Ground-state bootstrap of an anharmonic well in a magnetic field

A spinless particle of unit mass and charge moves in ℝ², with ħ = 1, in a uniform field B = 3 across the plane. H = ½(p − A)² + V, with A = ½B(−y, x) and
  V = −2x² + x⁴ + 2y² + 0.5y⁴ + 0.25xy².
Bound the ground energy E₀ on both sides.

Bounds, including those on V and trial energies, are rounded outwards (lower ones down, upper ones up). Widths, growth factors and percentages come from the printed numbers, and keep two significant digits.

Expanded,
  H = 0.5p_x² + 0.5p_y² − 1.5xp_y + 1.5yp_x + x⁴ + 0.5y⁴ + 0.25xy² − 0.875x² + 3.125y².
Means are averaged over the symmetry y → −y with complex conjugation. The equations of motion are
  i[H, x] = p_x + 1.5y
  i[H, y] = p_y − 1.5x
  i[H, p_x] = 1.5p_y − 4x³ − 0.25y² + 1.75x
  i[H, p_y] = −1.5p_x − 2y³ − 0.5xy − 6.25y
and stationarity gives
  O = y: ⟨p_y⟩ − 1.5⟨x⟩ = 0
  O = p_x: 1.5⟨p_y⟩ − 4⟨x³⟩ − 0.25⟨y²⟩ + 1.75⟨x⟩ = 0
  O = xy: ⟨xp_y⟩ + ⟨yp_x⟩ − 1.5⟨x²⟩ + 1.5⟨y²⟩ = 0
  O = xp_x: ⟨p_x²⟩ + 1.5⟨xp_y⟩ + 1.5⟨yp_x⟩ − 4⟨x⁴⟩ − 0.25⟨xy²⟩ + 1.75⟨x²⟩ = 0
  O = yp_y: ⟨p_y²⟩ − 1.5⟨xp_y⟩ − 1.5⟨yp_x⟩ − 2⟨y⁴⟩ − 0.5⟨xy²⟩ − 6.25⟨y²⟩ = 0
No operator lowers the ground energy, so ⟨O†[H, O]⟩ ≥ 0:
  O = x − iy: −⟨xp_y⟩ + ⟨yp_x⟩ + 1.5⟨x²⟩ + 1.5⟨y²⟩ + 1 ≥ 0
  O = p_x + ip_y: −1.5⟨p_x²⟩ − 1.5⟨p_y²⟩ + 4⟨x³p_y⟩ − 2⟨y³p_x⟩ − 0.5⟨xyp_x⟩ + 0.25⟨y²p_y⟩ − 1.75⟨xp_y⟩ − 6.25⟨yp_x⟩ + 6⟨x²⟩ + 3⟨y²⟩ + 0.25⟨x⟩ + 2.25 ≥ 0
  O = p_x − ip_y: 1.5⟨p_x²⟩ + 1.5⟨p_y²⟩ − 4⟨x³p_y⟩ + 2⟨y³p_x⟩ + 0.5⟨xyp_x⟩ − 0.25⟨y²p_y⟩ + 1.75⟨xp_y⟩ + 6.25⟨yp_x⟩ + 6⟨x²⟩ + 3⟨y²⟩ + 0.25⟨x⟩ + 2.25 ≥ 0
  O = p_x − ix: −⟨p_x²⟩ + 1.5⟨xp_y⟩ − 1.5⟨yp_x⟩ − 4⟨x⁴⟩ − 0.25⟨xy²⟩ + 7.75⟨x²⟩ − 0.375 ≥ 0
  O = p_y − iy: −⟨p_y²⟩ + 1.5⟨xp_y⟩ − 1.5⟨yp_x⟩ − 2⟨y⁴⟩ − 0.5⟨xy²⟩ − 3.25⟨y²⟩ + 0.25⟨x⟩ + 3.625 ≥ 0
Products of x and p are Weyl-ordered.

The lowest Landau level and V ≥ −1.001, which a sum of squares proves, give E₀ ≥ 0.499. With mixed moments, H equals 0.8 + v†Gv, where the positive pivots of G's Gaussian elimination show that it is a sum of squares:
  v = (p_y, ip_x, y², x², iy, x, 1), G = [0.5, −0.388, 0, 0, −1.23, −0.75, 0; −0.388, 0.5, 0.208, −0.019, 0.75, 0.688, −0.012; 0, 0.208, 0.5, 0, −0.215, 0.125, −0.076; 0, −0.019, 0, 1, 0.019, 0, −1.03; −1.23, 0.75, −0.215, 0.019, 3.277, 1.73, 0.012; −0.75, 0.688, 0.125, 0, 1.73, 1.185, −0.019; 0, −0.012, −0.076, −1.03, 0.012, −0.019, 1.118], pivots ≈ 0.50, 0.20, 0.28, 1.0, 0.041, 0.0019, 0.046
So E₀ ≥ 0.8.

By themselves, squares O†O with O above weight 2 add nothing, since their leading terms can't cancel. They count in the rows that impose both ⟨O†O⟩ ≥ 0 and ⟨O†[H, O]⟩ ≥ 0. The weights are 1 for x and y and 2 for each momentum. The table has the least and greatest ⟨H⟩ that the constraints allow, for all O up to a weight, from exactly checked semidefinite duals. The width between them is relative to E₀ − min V ≈ 2.54.

constraints | free moments | lower | upper | width | seconds
squares only | 16 | 0.85 | none | — | 0.02
both, weight 2 | 13 | 0.85 | 1.75 | 0.35 | 0.05
both, weight 3 | 27 | 1.499 | 1.70 | 0.079 | 0.1
both, weight 4 | 43 | 1.54093 | 1.572 | 0.012 | 0.5
both, weight 5 | 70 | 1.5413487 | 1.541395 | 1.8×10⁻⁵ | 3
both, weight 6 | 99 | 1.54135404 | 1.54135408 | 1.6×10⁻⁸ | 17

A trial state with 46 oscillator states a mode gives E₀ ≤ 1.54135407. With constraints left out at weight 4, each bound's distance from the opposite end of the best interval, [1.54135404, 1.54135407], grows by the factor in brackets:

restriction | lower | upper
momenta appear in no product | 1.43 (×260) | 1.75 (×6.8)
no product of two momenta | 1.5376 (×8.9) | 1.623 (×2.7)
no O above weight 2 mixes variables | 1.5341 (×17) | 1.634 (×3.0)
⟨O†[H, O]⟩ ≥ 0 only to weight 3, stationarity kept | 1.499 (×100) | 1.70 (×5.2)
⟨O†O⟩ only to weight 3 | 1.524 (×41) | 1.631 (×2.9)

With ⟨H⟩ at most the trial state's energy, the constraints bound other means, beside uncertified values.

mean of | certified at weight 4 | an optimum with squares only
L = xp_y − yp_x | [0.387, 0.402] | 0.98
x² + y² | [0.7210, 0.7285] | 1.17
x | [−0.141, −0.118] | −0.0045
x² − y² | [0.3999, 0.4070] | 0.87
(x² + y²)² | [0.939, 0.954] | 1.38

The trial states (x + iy)ᵐ exp(−(x² + y²)/4v) have energies
  m = 0: 0.25/v + 2.25v + 4.5v² ≤ 1.841 at v = 0.24
  m = 1: 0.5/v − 1.5 + 4.5v + 13.5v² ≤ 2.417 at v = 0.22
At B = 0, weight 4 and a trial state put the ground energy in [0.94588, 0.94627], so the diamagnetic shift is in [0.595084, 0.595475]. Keeping the zero-field state adds B²⟨x² + y²⟩/8 ≈ 0.901, which is 51% above the shift's upper bound. In other fields, at weight 4:

B | E₀ | ⟨xp_y − yp_x⟩
1.5 | [1.111, 1.143] | [0.141, 0.187]
4.5 | [2.111, 2.156] | [0.76, 1.05]
6 | [2.736, 2.792] | [1.26, 1.77]